H₄³⁺ as a rectangle: a two-sided bound from Temple's inequality, with the next level bounded by Sturmians

An electron moves around these fixed nuclei, with positions (x, y, z) in bohr:
  1: charge 1 at (1.26, 0.9, 0)
  2: charge 1 at (1.26, −0.9, 0)
  3: charge 1 at (−1.26, 0.9, 0)
  4: charge 1 at (−1.26, −0.9, 0)
E is the ground-state energy. In atomic units, without the constant repulsion between the nuclei, H = −∇²/2 + V, where V is the sum over the nuclei of −(charge)/(distance from the nucleus). Write Δ for ∇².
A variational calculation with many Gaussians gives E ≈ −2.0325 (computed). It guides the search, but the proof does not rely on it. The task is to bound E from both sides, without a basis set. Proved bounds are rounded outwards at each step, and the window comes from the printed bounds.

Let E₁ be the next level among states that are even in x, y and z, as the lowest one is. On these states (H − E)(H − E₁) ≥ 0, as no level lies between. For a trial state with mean ⟨H⟩ < E₁ and variance σ² = ⟨H²⟩ − ⟨H⟩², that gives
  ⟨H⟩ − σ²/(E₁ − ⟨H⟩) ≤ E ≤ ⟨H⟩ (Temple's inequality).
E₁ may be replaced by a proved lower bound that is still above ⟨H⟩, but not by a variational estimate, which is too high. So first bound E₁ from below.

Let T = (k² − ∇²)/2. By the Birman–Schwinger principle, H has as many levels below −k²/2 as −kT⁻¹V has eigenvalues above k. For one nucleus of charge Z, that operator's eigenvalues are Z/n, and its eigenfunctions are the Sturmians of shell n, which are hydrogen-like orbitals that all have the exponent k. Keep the shells n ≤ N on each nucleus, and raise its other eigenvalues to Z/(N + 1). In the inner product ⟨f|T|g⟩, that gives
  −kT⁻¹V ≤ C + F,
where the number C is the sum of Z/(N + 1) over the nuclei, and F is the sum of Z(1/n − 1/(N + 1)) times the projection on each shell that is kept. F has finite rank, so its eigenvalues are those of a small matrix of the Sturmians' overlaps. These are polynomials times exponentials, such as (1 + kR) exp(−kR) for two 1s Sturmians a distance R apart. If C plus F's second largest eigenvalue on these states is at most k, then E₁ ≥ −k²/2. Here are the smallest such k, rounded up, as shells are added:
  N | size of the matrix | C | k | F's two largest eigenvalues | −k²/2, rounded down
  1 | 1 | 2.000 | 2.01 | 0.588 and no other | −2.03
  2 | 4 | 1.333 | 1.64 | 1.008, 0.297 | −1.35
  3 | 10 | 1.000 | 1.45 | 1.415, 0.446 | −1.06
At k = 1.45, the condition was verified in interval arithmetic, which proves E₁ ≥ −1.06.

Terms that are alike share a coefficient, and are written as sums:
  Σ is over all the nuclei
  Σ_K is over the pairs (1, 2) and (3, 4), 1.8 apart
  Σ_L is over the pairs (1, 3) and (2, 4), 2.5 apart
  Σ_M is over the pairs (1, 4) and (2, 3), 3.1 apart
Inside a sum, a is the electron's distance from the first nucleus and b from the second. So |∇a| = 1 and Δa = 2/a, and c = ∇a·∇b is the cosine of the angle between the directions to the two nuclei. Also r² = x² + y² + z².

Now take ψ = P, with P a combination of Slater-like functions, so that Hψ = VP − ΔP/2. The variance is the mean square of Hψ/ψ − ⟨H⟩, the deviation of the local energy. The tables of regions show where that is large, but do not steer the search. Each round scans a fixed list of functions, with exponents and constants sized from the variational calculation, skipping any that are nearly combinations of those in use. Of the candidates that do not raise ⟨H⟩ too far, it keeps the one that gives the least σ². The others shown are sampled afterwards, favouring a low σ² or ⟨H⟩ but leaving out near-ties with the one kept. These rounds are only computed, and the last state is then treated rigorously.

Using the computed E, draw an exponent at random near 0.9√(−2E), and round it. Start with equal orbitals on all the nuclei, P = Σ(exp(−1.7a)).
Then ⟨H⟩ ≈ −1.90 and σ² ≈ 0.83. Temple's correction is about 0.83/0.84 ≈ 0.99.

Round 1. The variance comes from these regions:
  region | probability | share of σ² | mean deviation there
  within 0.5 of a nucleus | 19% | 83% | 1.1
  in between | 78% | 17% | −0.27
  over 2 from every nucleus | 3% | under 0.5% | −0.16
Some of the candidates have these Laplacians:
  f = Σ_M((a − b) exp(−1.7a) + (b − a) exp(−1.7b)), Δf = Σ_M((2/a − 3.4(a − b)/a − 2/b + 3.4(c − 1) + 2.89(a − b)) exp(−1.7a) + (−2/a + 2/b − 3.4(b − a)/b + 3.4(c − 1) + 2.89(b − a)) exp(−1.7b)).
  f = Σ_M(exp(−0.34a − 1.36b) + exp(−1.36a − 0.34b)), Δf = Σ_M((−0.68/a − 2.72/b + 0.1156(17 + 8c)) exp(−0.34a − 1.36b) + (−2.72/a − 0.68/b + 0.1156(17 + 8c)) exp(−1.36a − 0.34b)).
  f = Σ_M((a² − b²) exp(−3a) + (b² − a²) exp(−3b)), Δf = Σ_M((−18a + 6b²/a + 9a² − 9b² + 12bc) exp(−3a) + (6a²/b − 18b − 9a² + 12ac + 9b²) exp(−3b)).
  f = Σ_L((a − b)² exp(−0.85a − 0.85b)), Δf = Σ_L((4(a − b)/a − 1.7(a − b)²/a − 4(a − b)/b − 1.7(a − b)²/b + 4(1 − c) + 1.445(1 + c)(a − b)²) exp(−0.85a − 0.85b)).
  f = Σ_K((a + b) exp(−0.85a − 0.85b)), Δf = Σ_K((2/a − 1.7(a + b)/a + 2/b − 1.7(a + b)/b − 3.4(1 + c) + 1.445(1 + c)(a + b)) exp(−0.85a − 0.85b)).
With the coefficients that minimize σ² for each of the 85 candidates, the results include:
  function | its coefficient | ⟨H⟩ | σ²
  Σ_M((a − b) exp(−1.7a) + (b − a) exp(−1.7b)) | 0.21 | −2.0286 | 0.0242
  Σ_M(exp(−0.34a − 1.36b) + exp(−1.36a − 0.34b)) | −12 | −2.0290 | 0.00897
  Σ_M((a² − b²) exp(−3a) + (b² − a²) exp(−3b)) | 0.039 | −1.9770 | 0.134
  Σ_L((a − b)² exp(−0.85a − 0.85b)) | −0.86 | −1.9684 | 0.381
  Σ_K((a + b) exp(−0.85a − 0.85b)) | 1.6 | −1.9858 | 0.0622
Keep Σ_M(exp(−0.34a − 1.36b) + exp(−1.36a − 0.34b)). Rounded, P = Σ(exp(−1.7a)) − 12 Σ_M(exp(−0.34a − 1.36b) + exp(−1.36a − 0.34b)).
Then ⟨H⟩ ≈ −2.0291 and σ² ≈ 0.0090. Temple's correction is about 0.0090/0.97 ≈ 0.0093.

Round 2. The variance comes from these regions:
  region | probability | share of σ² | mean deviation there
  within 0.5 of a nucleus | 11% | 34% | 0.04
  in between | 86% | 64% | −0.01
  over 2 from every nucleus | 3% | 2% | 0.07
Some of the candidates have these Laplacians:
  f = Σ_K(ab exp(−1.5a − 1.5b)), Δf = Σ_K((2a/b + 2b/a − 6a − 6b + 2c + 4.5ab − 3ac − 3bc + 4.5abc) exp(−1.5a − 1.5b)).
  f = Σ_L(b exp(−1.7a) + a exp(−1.7b)), Δf = Σ_L((2/b − 3.4b/a + 2.89b − 3.4c) exp(−1.7a) + (2/a − 3.4a/b + 2.89a − 3.4c) exp(−1.7b)).
  f = Σ_L(exp(−1.7a − 0.85b) + exp(−0.85a − 1.7b)), Δf = Σ_L((−3.4/a − 1.7/b + 0.7225(5 + 4c)) exp(−1.7a − 0.85b) + (−1.7/a − 3.4/b + 0.7225(5 + 4c)) exp(−0.85a − 1.7b)).
  f = r² exp(−1.7√(5 + r²)), Δf = (6 + 2.89r⁴/(5 + r²) + 1.7r⁴/((5 + r²)√(5 + r²)) − 11.9r²/√(5 + r²)) exp(−1.7√(5 + r²)).
  f = Σ_M((a + b)² exp(−0.85a − 0.85b)), Δf = Σ_M((4(a + b)/a − 1.7(a + b)²/a + 4(a + b)/b − 1.7(a + b)²/b + 4(1 + c) − 6.8(1 + c)(a + b) + 1.445(1 + c)(a + b)²) exp(−0.85a − 0.85b)).
With the coefficients that minimize σ² for each of the 84 candidates, the results include:
  function | its coefficient | ⟨H⟩ | σ²
  Σ_M((a² − b²) exp(−3a) + (b² − a²) exp(−3b)) | −0.043 | −2.0301 | 0.00821
  Σ_K(ab exp(−1.5a − 1.5b)) | −470 | −2.0321 | 0.00304
  Σ_L(b exp(−1.7a) + a exp(−1.7b)) | −0.21 | −2.0308 | 0.00420
  Σ_L(exp(−1.7a − 0.85b) + exp(−0.85a − 1.7b)) | 5.4 | −2.0308 | 0.00472
  r² exp(−1.7√(5 + r²)) | −0.84 | −2.0291 | 0.00874
  Σ_M((a + b)² exp(−0.85a − 0.85b)) | −0.11 | −2.0290 | 0.00812
Keep Σ_K(ab exp(−1.5a − 1.5b)). Rounded, P = Σ(exp(−1.7a)) − 900 Σ_M(exp(−0.34a − 1.36b) + exp(−1.36a − 0.34b)) − 500 Σ_K(ab exp(−1.5a − 1.5b)).
Then ⟨H⟩ ≈ −2.0321 and σ² ≈ 0.0030. Temple's correction is about 0.0030/0.97 ≈ 0.0031.

Round 3. The variance comes from these regions:
  region | probability | share of σ² | mean deviation there
  within 0.5 of a nucleus | 11% | 52% | 0.03
  in between | 86% | 46% | −0.004
  over 2 from every nucleus | 3% | 2% | 0.019
Some of the candidates have these Laplacians:
  f = x² exp(−3√(2 + r²)), Δf = (2 + 9r²x²/(2 + r²) + 3r²x²/((2 + r²)√(2 + r²)) − 21x²/√(2 + r²)) exp(−3√(2 + r²)).
  f = Σ_L((a² − b²) exp(−3a) + (b² − a²) exp(−3b)), Δf = Σ_L((−18a + 6b²/a + 9a² − 9b² + 12bc) exp(−3a) + (6a²/b − 18b − 9a² + 12ac + 9b²) exp(−3b)).
  f = Σ_K(exp(−3a − 3b)), Δf = Σ_K((−6/a − 6/b + 18 + 18c) exp(−3a − 3b)).
  f = Σ_K(exp(−1.5a − 1.5b)), Δf = Σ_K((−3/a − 3/b + 4.5 + 4.5c) exp(−1.5a − 1.5b)).
  f = Σ_K(ab exp(−0.85a − 0.85b)), Δf = Σ_K((2a/b + 2b/a − 1.7a(2 + c) − 1.7b(2 + c) + 2c + 1.445ab(1 + c)) exp(−0.85a − 0.85b)).
With the coefficients that minimize σ² for each of the 83 candidates, the results include:
  function | its coefficient | ⟨H⟩ | σ²
  Σ_K(exp(−1.7b)/(3 + a) + exp(−1.7a)/(3 + b)) | −5.0 | −2.03209 | 0.00254
  x² exp(−3√(2 + r²)) | no gain (meaning under about 1%)
  Σ_L((a² − b²) exp(−3a) + (b² − a²) exp(−3b)) | 0.10 | −2.03218 | 0.00192
  Σ_K(exp(−3a − 3b)) | 410 | −2.03218 | 0.00206
  Σ_K(exp(−1.5a − 1.5b)) | −29 | −2.03212 | 0.00237
  Σ_K(ab exp(−0.85a − 0.85b)) | 2.1 | −2.03203 | 0.00300
Keep Σ_L((a² − b²) exp(−3a) + (b² − a²) exp(−3b)). Rounded, P = Σ(exp(−1.7a)) − 23 Σ_M(exp(−0.34a − 1.36b) + exp(−1.36a − 0.34b)) − 16 Σ_K(ab exp(−1.5a − 1.5b)) + 0.1 Σ_L((a² − b²) exp(−3a) + (b² − a²) exp(−3b)).
Then ⟨H⟩ ≈ −2.0322 and σ² ≈ 0.0019. Temple's correction is about 0.0019/0.97 ≈ 0.0020.

Round 4. The variance comes from these regions:
  region | probability | share of σ² | mean deviation there
  within 0.5 of a nucleus | 11% | 40% | −0.01
  in between | 86% | 58% | 0.001
  over 2 from every nucleus | 3% | 2% | 0.011
Some of the candidates have these Laplacians:
  f = Σ_K((a − b) exp(−1.7a) + (b − a) exp(−1.7b)), Δf = Σ_K((2/a − 3.4(a − b)/a − 2/b + 3.4(c − 1) + 2.89(a − b)) exp(−1.7a) + (−2/a + 2/b − 3.4(b − a)/b + 3.4(c − 1) + 2.89(b − a)) exp(−1.7b)).
  f = Σ_M(exp(−0.85a − 0.85b)/(a + b)), Δf = Σ_M((−1.7/(a(a + b)) − 1.7/(b(a + b)) + 1.445(1 + c)/(a + b) − 2/(a(a + b)²) − 2/(b(a + b)²) + 3.4(1 + c)/(a + b)² + 4(1 + c)/(a + b)³) exp(−0.85a − 0.85b)).
  f = y² exp(−3√(2 + r²)), Δf = (2 + 9r²y²/(2 + r²) + 3r²y²/((2 + r²)√(2 + r²)) − 21y²/√(2 + r²)) exp(−3√(2 + r²)).
  f = Σ_L(b² exp(−1.7a) + a² exp(−1.7b)), Δf = Σ_L((6 − 3.4b²/a + 2.89b² − 6.8bc) exp(−1.7a) + (6 − 3.4a²/b + 2.89a² − 6.8ac) exp(−1.7b)).
  f = y² exp(−3√(5 + r²)), Δf = (2 + 9r²y²/(5 + r²) + 3r²y²/((5 + r²)√(5 + r²)) − 21y²/√(5 + r²)) exp(−3√(5 + r²)).
  f = Σ_K((a² − b²) exp(−3a) + (b² − a²) exp(−3b)), Δf = Σ_K((−18a + 6b²/a + 9a² − 9b² + 12bc) exp(−3a) + (6a²/b − 18b − 9a² + 12ac + 9b²) exp(−3b)).
With the coefficients that minimize σ² for each of the 82 candidates, the results include:
  function | its coefficient | ⟨H⟩ | σ²
  Σ_K((a − b) exp(−1.7a) + (b − a) exp(−1.7b)) | 2.5 | −2.03214 | 0.00124
  Σ_M(exp(−0.85a − 0.85b)/(a + b)) | 8.6 | −2.03223 | 0.00141
  y² exp(−3√(2 + r²)) | −21 | −2.03227 | 0.00169
  Σ_L(b² exp(−1.7a) + a² exp(−1.7b)) | −0.037 | −2.03212 | 0.00172
  y² exp(−3√(5 + r²)) | −210 | −2.03230 | 0.00155
  Σ_K((a² − b²) exp(−3a) + (b² − a²) exp(−3b)) | −0.33 | −2.03226 | 0.00103
Keep Σ_K((a² − b²) exp(−3a) + (b² − a²) exp(−3b)). Rounded, P = Σ(exp(−1.7a)) − 45 Σ_M(exp(−0.34a − 1.36b) + exp(−1.36a − 0.34b)) − 30 Σ_K(ab exp(−1.5a − 1.5b)) + 0.3 Σ_L((a² − b²) exp(−3a) + (b² − a²) exp(−3b)) − 0.33 Σ_K((a² − b²) exp(−3a) + (b² − a²) exp(−3b)).
Then ⟨H⟩ ≈ −2.0323 and σ² ≈ 0.0010. Temple's correction is about 0.0010/0.97 ≈ 0.0010.

Round 5. The variance comes from these regions:
  region | probability | share of σ² | mean deviation there
  within 0.5 of a nucleus | 11% | 14% | 0.011
  in between | 86% | 82% | −0.002
  over 2 from every nucleus | 3% | 4% | 0.012
Some of the candidates have these Laplacians:
  f = z² exp(−3√(2 + r²)), Δf = (2 + 9r²z²/(2 + r²) + 3r²z²/((2 + r²)√(2 + r²)) − 21z²/√(2 + r²)) exp(−3√(2 + r²)).
  f = Σ_M(exp(−1.5a − 1.5b)), Δf = Σ_M((−3/a − 3/b + 4.5 + 4.5c) exp(−1.5a − 1.5b)).
  f = Σ_L(exp(−0.85a − 0.85b)/(a + b)), Δf = Σ_L((−1.7/(a(a + b)) − 1.7/(b(a + b)) + 1.445(1 + c)/(a + b) − 2/(a(a + b)²) − 2/(b(a + b)²) + 3.4(1 + c)/(a + b)² + 4(1 + c)/(a + b)³) exp(−0.85a − 0.85b)).
  f = Σ_M((a² − b²) exp(−6a) + (b² − a²) exp(−6b)), Δf = Σ_M((−36a + 12b²/a + 36a² − 36b² + 24bc) exp(−6a) + (12a²/b − 36b − 36a² + 24ac + 36b²) exp(−6b)).
With the coefficients that minimize σ² for each of the 80 candidates, the results include:
  function | its coefficient | ⟨H⟩ | σ²
  y² exp(−3√(5 + r²)) | −400 | −2.03242 | 6.57×10⁻⁴
  z² exp(−3√(2 + r²)) | −17 | −2.03227 | 9.91×10⁻⁴
  Σ_M(exp(−1.5a − 1.5b)) | 18 | −2.03234 | 7.22×10⁻⁴
  Σ_L(exp(−0.85a − 0.85b)/(a + b)) | −6.0 | −2.03229 | 9.94×10⁻⁴
  Σ_M((a² − b²) exp(−6a) + (b² − a²) exp(−6b)) | no gain
Keep y² exp(−3√(5 + r²)). Rounded, P = Σ(exp(−1.7a)) − 43 Σ_M(exp(−0.34a − 1.36b) + exp(−1.36a − 0.34b)) − 30 Σ_K(ab exp(−1.5a − 1.5b)) + 0.316 Σ_L((a² − b²) exp(−3a) + (b² − a²) exp(−3b)) − 0.315 Σ_K((a² − b²) exp(−3a) + (b² − a²) exp(−3b)) − 400y² exp(−3√(5 + r²)).
Then ⟨H⟩ ≈ −2.03242 and σ² ≈ 6.8×10⁻⁴. Temple's correction is about 6.8×10⁻⁴/0.97 ≈ 7.0×10⁻⁴.
One more round still finds a gain, but only five rounds were planned, so stop here.

For the last state kept, integration with interval arithmetic on boxes, with separate bounds at the nuclei and far away, gives −2.032478 ≤ ⟨H⟩ ≤ −2.032364 and σ² ≤ 6.80×10⁻⁴. Temple's correction is at most 6.80×10⁻⁴/0.972 ≤ 7.00×10⁻⁴, which proves −2.033178 ≤ E ≤ −2.032364, a window of 8.1×10⁻⁴.